7 repelling beads joined by 10 springs

Classical beads a to g move in three dimensions. Each of the springs ab, bc, bd, bf, cd, ce, de, df, dg, ef has the energy r²/2, and each of the 21 pairs of beads adds 1/r, r being their distance. Springs can cross. Enclose the lowest energy E₀.

Bounds are rounded outwards (lower ones down, upper ones up), the best c down, and energies in other dimensions up. Gaps come from the printed bounds.

For any w > 0, 1/r ≥ m(w) − wr²/2 with m = (3/2)w^(1/3), and equality at w = 1/r³. Giving each pair a weight w leaves Σ m(w) plus a quadratic form in the positions, with the matrix Ω = L − L(w), where L is the springs' graph Laplacian and L(w) that of the weights. So Ω ⪰ 0 proves E₀ ≥ Σ m(w).

Equal weights. The degrees are 1, 4, 3, 5, 3, 3, 1, and det(λ − L) = λ(λ − 3)(λ⁵ − 17λ⁴ + 104λ³ − 274λ² + 293λ − 105). Its lowest nonzero root, 0.7727, must cover the eigenvalue 7w of L(w), so w = 0.1103 (rounded down) and E₀ ≥ 15.10.

Paths. There are 10, 9, 2 pairs at graph distances D = 1, 2, 3. Try w = c/D³. By Cauchy–Schwarz a pair's r² is at most D times the sum of r² along a shortest path, so it loads each spring there by c/D², shared equally among such paths. The loads, divided by c, are
dg: 1 + 4/4 + 1/9 = 2.1111
ab: 1 + 3/4 + 2/9 = 1.9722
bd: 1 + (7/3)/4 + (4/3)/9 = 1.7315
bc bf: 1 + (5/3)/4 + (1/3)/9 = 1.4537
de: 1 + (4/3)/4 + (1/3)/9 = 1.3704
cd df: 1 + (4/3)/4 = 1.3333
ce ef: 1 + (2/3)/4 + (1/3)/9 = 1.2037
Loads up to 1 keep Ω ⪰ 0, so c ≈ 0.4737. The unrounded c gives m ≈ 1.1693, 0.5846, 0.3898 and E₀ ≥ 17.73. Testing Ω directly allows c = 0.578, for 18.95.

Free weights. E is convex in the Gram matrix of the beads, so its minimum in 6 dimensions is easy to find, and its unrounded distances give the best w, here rounded down.
pairs | D | r | w | m
ab | 1 | 1.297 | 0.458 | 1.15624
bc bf | 1 | 1.165 | 0.631 | 1.28657
bd | 1 | 1.230 | 0.537 | 1.21922
cd df | 1 | 1.077 | 0.799 | 1.39190
ce ef | 1 | 1.084 | 0.784 | 1.38313
de | 1 | 1.091 | 0.769 | 1.37425
dg | 1 | 1.346 | 0.409 | 1.11344
ac af | 2 | 2.293 | 0.0829 | 0.65405
ad | 2 | 2.483 | 0.0653 | 0.60404
be | 2 | 1.690 | 0.207 | 0.88732
bg | 2 | 2.422 | 0.0704 | 0.61937
cf | 2 | 1.483 | 0.306 | 1.01080
cg fg | 2 | 2.250 | 0.0877 | 0.66643
eg | 2 | 2.181 | 0.0963 | 0.68754
ae | 3 | 2.948 | 0.039 | 0.50868
ag | 3 | 3.492 | 0.0234 | 0.42904
Ω has the diagonal 0.249, 1.466, 0.309, 1.622, 0.321, 0.309, 0.226, and exact elimination finds only the positive pivots 0.249, 0.283, 0.157, 0.03, 0.004, 0.0009. So E₀ ≥ 20.3741. Weights of 14 digits (<0.01 s) give 20.380721, and with the best of 150 descents in 3D,
20.380721 ≤ E₀ ≤ 20.380722.

Relative to the upper bound, the gap is 26% with equal weights, 13% with paths, 7.0% with the best c and under 0.0001% with free weights. The relaxed optimum spans 3 dimensions (numerically), with Σx² = 7.21, 2.69, 1.10 along its principal axes. The best energies found in 1D (23.8895) and in 2D (21.0195) obey the same bound.